A self-gravitating Bose mixture of 10 + 5 particles with masses 1 and 3

In the 3D continuum (ħ = 1), 10 bosons A of mass 1 and 5 bosons B of mass 3 attract through −g/r, with g = 1 for AA, 9 for BB and 3 for AB. Bound the lowest energy E at zero total momentum.

Final and intermediate bounds are rounded outwards (lower ones down, upper ones up). Gaps come from the printed bounds.

1. Sharing the kinetic energy. Give like pairs k = (pᵢ − pⱼ)/2, and unlike ones, with i in A, k = xpᵢ − ypⱼ, where x + y = 1. Each k is conjugate to its pair's separation, so if the kinetic energy is Σ ak², H is a sum of hydrogen atoms, each at least −g²/(4a). Let S and S′ be each species' sum of p², and ±Q its total momentum. Then Σ k² is (10S − Q²)/4 over AA, (5S′ − Q²)/4 over BB, and 5x²S + 10y²S′ + 2xyQ² over AB. Matching the kinetic energy fixes the three a. The best x below comes from a scan.
x = 3/4: 0.08(10S − Q²)/4 + 0.08(5S′ − Q²)/4 + (8/75)(45S/16 + 5S′/8 + 3Q²/8) = S/2 + S′/6,
so E ≥ −(45·1²/0.08 + 10·9²/0.08 + 50·3²/(8/75))/4 = −59625/16 ≥ −3727.
x = 5/6: (22/735)(10S − Q²)/4 + (26/245)(5S′ − Q²)/4 + (6/49)(125S/36 + 5S′/18 + 5Q²/18) = S/2 + S′/6,
so E ≥ −(45·1²/(22/735) + 10·9²/(26/245) + 50·3²/(6/49))/4 ≥ −3203.

2. Local energy. For ψ > 0, E is at least the least Hψ/ψ (Barta). Take a product of e^(−cr) over pairs, with c = μg and μ the reduced mass. Every 1/r cancels, each pair leaves −c²/(2μ), and each angle leaves −w cos θ, with w the product of the corner's two c over its mass. Maximize each triangle's three angles together. With unit vectors eᵢ along the opposite sides, taken round the triangle, Σ wᵢ cos θᵢ = w₁w₂w₃(Σ 1/wᵢ² − |Σ eᵢ/wᵢ|²)/2. Drop the square, unless one 1/w outweighs the other two: then the maximum is on a line, the two larger w less the smallest. Here c = 1/2 for AA, 27/2 for BB and 9/4 for AB, and the pairs leave −45·(1/4) − 10·(243/4) − 50·(27/8) = −1575/2.
120 triangles AAA: w = 1/4, 1/4, 1/4 give at most 3·(1/4)/2 = 0.375
225 triangles AAB: w = 9/8, 9/8, 27/16 give at most ((27/16)·(9/8)/(9/8) + (27/16)·(9/8)/(9/8) + (9/8)·(9/8)/(27/16))/2 ≤ 2.063
100 triangles ABB: w = 81/16, 81/8, 81/8 give at most 81/8 + 81/8 − 81/16 ≤ 15.19
Ten triangles BBB: w = 243/4, 243/4, 243/4 give at most 3·(243/4)/2 ≤ 91.13
So E ≥ −1575/2 − 120·0.375 − 225·2.063 − 100·15.19 − 10·91.13 ≥ −3727.

3. Product states. Any state bounds E from above, by −V²/(4T) after the best dilation, where V is its attraction and T its kinetic energy less the centre of mass's. N particles of mass m add N(1/m − 1/25)⟨p²⟩/2 to T. Clouds from e^(−ar) and e^(−br) have ⟨1/r₁₂⟩ = ab(a² + 3ab + b²)/(a + b)³, which is 5a/8 at a = b. For e^(−ar²/2) and e^(−br²/2) it's 2√(ab/(π(a + b))). T is 4.8 of an A's ⟨p²⟩ plus 11/15 of a B's.
With A in e^(−r) and B in e^(−3r), T = 4.8 + (11/15)·9 = 11.4 and V = 45·5·1/8 + 90·5·3/8 + 150·3·(1² + 3·3 + 3²)/4³ ≥ 330.46. So E ≤ −330.46²/(4·11.4) ≤ −2394.
With A in e^(−r²/2) and B in e^(−4r²), T = 1.5·(4.8 + (11/15)·8) = 16 and V = (2/√π)(45·√(1/2) + 90·√4 + 150·√(8/9)) ≥ 398.58. So E ≤ −398.58²/(4·16) ≤ −2482.

Result: −3203 ≤ E ≤ −2482. Relative to the trial state's total binding, 2482, the gaps are 50.2% (shared kinetic energy at x = 3/4), 29.0% (shared kinetic energy at x = 5/6) and 50.2% (local energy). Alone, each species' energy is at least −N²(N − 1)mg²/16 (Hall–Post), or −225/4 − 6075/4 in all, so mixing gains at least 907.

Second case. 10 bosons A of mass 1 and 5 bosons B of mass 3 attract through −g/r, with g = 1 for AA, 1 for BB and 1 for AB.

1. Sharing the kinetic energy.
x = 3/4: 0.08(10S − Q²)/4 + 0.08(5S′ − Q²)/4 + (8/75)(45S/16 + 5S′/8 + 3Q²/8) = S/2 + S′/6,
so E ≥ −(45·1²/0.08 + 10·1²/0.08 + 50·1²/(8/75))/4 = −4625/16 ≥ −289.1.
x = 0.7: (262/2535)(10S − Q²)/4 + (158/2535)(5S′ − Q²)/4 + (50/507)(2.45S + 0.9S′ + 0.42Q²) = S/2 + S′/6,
so E ≥ −(45·1²/(262/2535) + 10·1²/(158/2535) + 50·1²/(50/507))/4 ≥ −275.8.

2. Local energy. Here c = 1/2 for AA, 3/2 for BB and 3/4 for AB, and the pairs leave −45·(1/4) − 10·(3/4) − 50·(3/8) = −75/2.
120 triangles AAA: w = 1/4, 1/4, 1/4 give at most 3·(1/4)/2 = 0.375
225 triangles AAB: w = 3/8, 3/8, 3/16 give at most 3/8 + 3/8 − 3/16 = 0.5625
100 triangles ABB: w = 9/16, 3/8, 3/8 give at most ((9/16)·(3/8)/(3/8) + (9/16)·(3/8)/(3/8) + (3/8)·(3/8)/(9/16))/2 = 0.6875
Ten triangles BBB: w = 3/4, 3/4, 3/4 give at most 3·(3/4)/2 = 1.125
So E ≥ −75/2 − 120·0.375 − 225·0.5625 − 100·0.6875 − 10·1.125 = −4625/16 ≥ −289.1.

3. Product states. T is 4.8 of an A's ⟨p²⟩ plus 11/15 of a B's.
With A in e^(−3r) and B in e^(−5r), T = 4.8·9 + (11/15)·25 = 923/15 and V = 45·5·3/8 + 10·5·5/8 + 50·3·5·(3² + 3·3·5 + 5²)/8³ ≥ 231.34. So E ≤ −231.34²/(4·(923/15)) ≤ −217.4.
With A in e^(−r²) and B in e^(−5r²/2), T = 1.5·(4.8·2 + (11/15)·5) = 19.9 and V = (2/√π)(45·√1 + 10·√(5/2) + 50·√(10/7)) ≥ 136.05. So E ≤ −136.05²/(4·19.9) ≤ −232.5.

Result: −275.8 ≤ E ≤ −232.5. Relative to the trial state's total binding, 232.5, the gaps are 24.3% (shared kinetic energy at x = 3/4), 18.6% (shared kinetic energy at x = 0.7) and 24.3% (local energy). Alone, each species' energy is at least −N²(N − 1)mg²/16 (Hall–Post), or −225/4 − 75/4 in all, so mixing gains at least 157.5.

Third case. 10 bosons A of mass 1 and 5 bosons B of mass 3 attract through −g/r, with g = 1 for AA, 1 for BB and 2 for AB.

1. Sharing the kinetic energy.
x = 3/4: 0.08(10S − Q²)/4 + 0.08(5S′ − Q²)/4 + (8/75)(45S/16 + 5S′/8 + 3Q²/8) = S/2 + S′/6,
so E ≥ −(45·1²/0.08 + 10·1²/0.08 + 50·2²/(8/75))/4 = −5125/8 ≥ −640.7.

2. Local energy. Here c = 1/2 for AA, 3/2 for BB and 3/2 for AB, and the pairs leave −45·(1/4) − 10·(3/4) − 50·(3/2) = −375/4.
120 triangles AAA: w = 1/4, 1/4, 1/4 give at most 3·(1/4)/2 = 0.375
225 triangles AAB: w = 3/4, 3/4, 3/4 give at most 3·(3/4)/2 = 1.125
100 triangles ABB: w = 9/4, 3/4, 3/4 give at most ((9/4)·(3/4)/(3/4) + (9/4)·(3/4)/(3/4) + (3/4)·(3/4)/(9/4))/2 = 2.375
Ten triangles BBB: w = 3/4, 3/4, 3/4 give at most 3·(3/4)/2 = 1.125
So E ≥ −375/4 − 120·0.375 − 225·1.125 − 100·2.375 − 10·1.125 = −5125/8 ≥ −640.7.

3. Product states. T is 4.8 of an A's ⟨p²⟩ plus 11/15 of a B's.
With A in e^(−3r) and B in e^(−5r), T = 4.8·9 + (11/15)·25 = 923/15 and V = 45·5·3/8 + 10·5·5/8 + 100·3·5·(3² + 3·3·5 + 5²)/8³ ≥ 347.07. So E ≤ −347.07²/(4·(923/15)) ≤ −489.3.
With A in e^(−r²) and B in e^(−5r²/2), T = 1.5·(4.8·2 + (11/15)·5) = 19.9 and V = (2/√π)(45·√1 + 10·√(5/2) + 100·√(10/7)) ≥ 203.48. So E ≤ −203.48²/(4·19.9) ≤ −520.1.

Result: −640.7 ≤ E ≤ −520.1. Relative to the trial state's total binding, 520.1, the gaps are 23.2% (shared kinetic energy at x = 3/4) and 23.2% (local energy). Alone, each species' energy is at least −N²(N − 1)mg²/16 (Hall–Post), or −225/4 − 75/4 in all, so mixing gains at least 445.1.